Solvable potentials from below for a well with exponential walls

(a) A particle on the line has H = −d²/dx² + V with V = 4e^(−2x) − (1/2)e^(−x) + 4e^(2x) (ħ²/2m = 1). E₀ < E₁ < … are its levels. Bound the first levels from below, each by its own solvable potential, and enclose the spacing E₁ − E₀.
(b) As in (a), with V = 4e^(−2x) − 4e^(−x) + 4e^(2x).

Bounds are rounded outwards (lower ones down, upper ones up). Percentages and bounds on E₁ − E₀ come from the rounded numbers as printed.

(a) Put y = e^(−x) > 0, so that y′ = −y and V = 4y² − y/2 + 4/y².

By the min–max principle, V ≥ V₀ + C everywhere puts each level at least C above the matching level of V₀. The best V₀ can differ for each n.

Level n = 0. The Morse potential V₀ = 4y² − 10y has levels eₙ = −(2 − n)² for n < 2, and a continuum from 0. Since
  y²(V − V₀ − 53/4) = 19y³/2 − 53y²/4 + 4 = (y − 1)²(19y/2 + 7/4) + 4(y − 3/4)² ≥ 0
min–max gives E₀ ≥ −4 + 53/4 = 37/4.

Level n = 1. The Morse potential V₀ = 4y² − 14y has levels eₙ = −(3 − n)² for n < 3, and a continuum from 0. Since
  y²(V − V₀ − 135/8) = 27y³/2 − 135y²/8 + 4 = (y − 5/6)²(27y/2 + 45/8) + 3/32 ≥ 0
min–max gives E₁ ≥ −4 + 135/8 = 103/8.

Level n = 2. The Morse potential V₀ = 4y² − 18y has levels eₙ = −(4 − n)² for n < 4, and a continuum from 0. Since
  y²(V − V₀ − 20) = 35y³/2 − 20y² + 4 = (y − 4/5)²(35y/2 + 4) + 4(y − 3/5)² ≥ 0
min–max gives E₂ ≥ −4 + 20 = 16.

Upper bounds. The eigenvalues of H on any two-dimensional subspace, its Ritz values, lie above E₀ and E₁ in turn. Take φ = y⁵ e^(−5y) and the orthogonal χ = (y − 1)φ. Matrix elements are taken as (g, Hh) = ∫(g′h′ + Vgh). Averaging over the normalized φ², ⟨yⁿ⁺¹⟩/⟨yⁿ⟩ = (n + 10)/10, so ⟨1/y²⟩ = 25/18, ⟨1/y⟩ = 10/9, ⟨y⟩ = 1, ⟨y²⟩ = 11/10, ⟨y³⟩ = 33/25 and ⟨y⁴⟩ = 429/250. Then
  (φ, Hφ) = ⟨29y² − 101y/2 + 25 + 4/y²⟩ = 319/10 − 101/2 + 25 + 50/9 = 538/45
  (φ, Hχ) = ⟨29y³ − 169y²/2 + 161y/2 − 25 + 4/y − 4/y²⟩ = 957/25 − 1859/20 + 161/2 − 25 + 40/9 − 50/9 = −253/900
  (χ, Hχ) = ⟨29y⁴ − 237y³/2 + 176y² − 221y/2 + 29 − 8/y + 4/y²⟩ = 12441/250 − 7821/50 + 968/5 − 221/2 + 29 − 80/9 + 50/9 = 1583/750
  ‖χ‖² = ⟨y² − 2y + 1⟩ = 11/10 − 2 + 1 = 1/10
The Ritz values solve (E − 538/45)(E − 1583/75) = 64009/81000, so E₀ ≤ 7439/450 − √((2059/450)² + 64009/81000) < 11.9 and E₁ ≤ 7439/450 + √((2059/450)² + 64009/81000) < 21.2.

So 9.2 ≤ E₀ ≤ 11.9 and 12.8 ≤ E₁ ≤ 21.2, which gives 0.9 ≤ E₁ − E₀ ≤ 12.0. Numerically (not certified) the levels are 11.70, 20.55 and 30.22, so the lower bounds 9.2, 12.8 and 16.0 miss by 28%, 88% and 161% of the first spacing.

(b) Put y = e^(−x) > 0, so that y′ = −y and V = 4y² − 4y + 4/y².

Level n = 0. The Morse potential V₀ = 4y² − 10y has levels eₙ = −(2 − n)² for n < 2, and a continuum from 0. Since
  y²(V − V₀ − 39/4) = 6y³ − 39y²/4 + 4 = 6y(y − 1)² + (9/4)(y − 4/3)² ≥ 0
min–max gives E₀ ≥ −4 + 39/4 = 23/4.

Level n = 1. The Morse potential V₀ = 4y² − 14y has levels eₙ = −(3 − n)² for n < 3, and a continuum from 0. Since
  y²(V − V₀ − 55/4) = 10y³ − 55y²/4 + 4 = 10y(y − 1)² + (25/4)(y − 4/5)² ≥ 0
min–max gives E₁ ≥ −4 + 55/4 = 39/4.

Level n = 2. The Morse potential V₀ = 4y² − 18y has levels eₙ = −(4 − n)² for n < 4, and a continuum from 0. Since
  y²(V − V₀ − 17) = 14y³ − 17y² + 4 = 14y(y − 3/4)² + 4(y − 1)² + y/8 ≥ 0
min–max gives E₂ ≥ −4 + 17 = 13.

Upper bounds. Take φ = y^(9/2) e^(−4y) and the orthogonal χ = (y − 9/8)φ. Averaging over the normalized φ², ⟨yⁿ⁺¹⟩/⟨yⁿ⟩ = (n + 9)/8, so ⟨1/y²⟩ = 8/7, ⟨1/y⟩ = 1, ⟨y⟩ = 9/8, ⟨y²⟩ = 45/32, ⟨y³⟩ = 495/256 and ⟨y⁴⟩ = 1485/512. Then
  (φ, Hφ) = ⟨20y² − 40y + 81/4 + 4/y²⟩ = 225/8 − 45 + 81/4 + 32/7 = 445/56
  (φ, Hχ) = ⟨20y³ − 133y²/2 + 279y/4 − 729/32 + 4/y − 9/(2y²)⟩ = 2475/64 − 5985/64 + 2511/32 − 729/32 + 4 − 36/7 = −67/224
  (χ, Hχ) = ⟨20y⁴ − 93y³ + 2473y²/16 − 1701y/16 + 7585/256 − 9/y + 81/(16y²)⟩ = 7425/128 − 46035/256 + 111285/512 − 15309/128 + 7585/256 − 9 + 81/14 = 8423/3584
  ‖χ‖² = ⟨y² − 9y/4 + 81/64⟩ = 45/32 − 81/32 + 81/64 = 9/64
The Ritz values solve (E − 445/56)(E − 8423/504) = 4489/7056, so E₀ ≤ 3107/252 − √((2209/504)² + 4489/7056) < 7.9 and E₁ ≤ 3107/252 + √((2209/504)² + 4489/7056) < 16.8.

So 5.7 ≤ E₀ ≤ 7.9 and 9.7 ≤ E₁ ≤ 16.8, which gives 1.8 ≤ E₁ − E₀ ≤ 11.1. Numerically (not certified) the levels are 7.75, 16.26 and 25.61, so the lower bounds 5.7, 9.7 and 13.0 miss by 24%, 77% and 148% of the first spacing.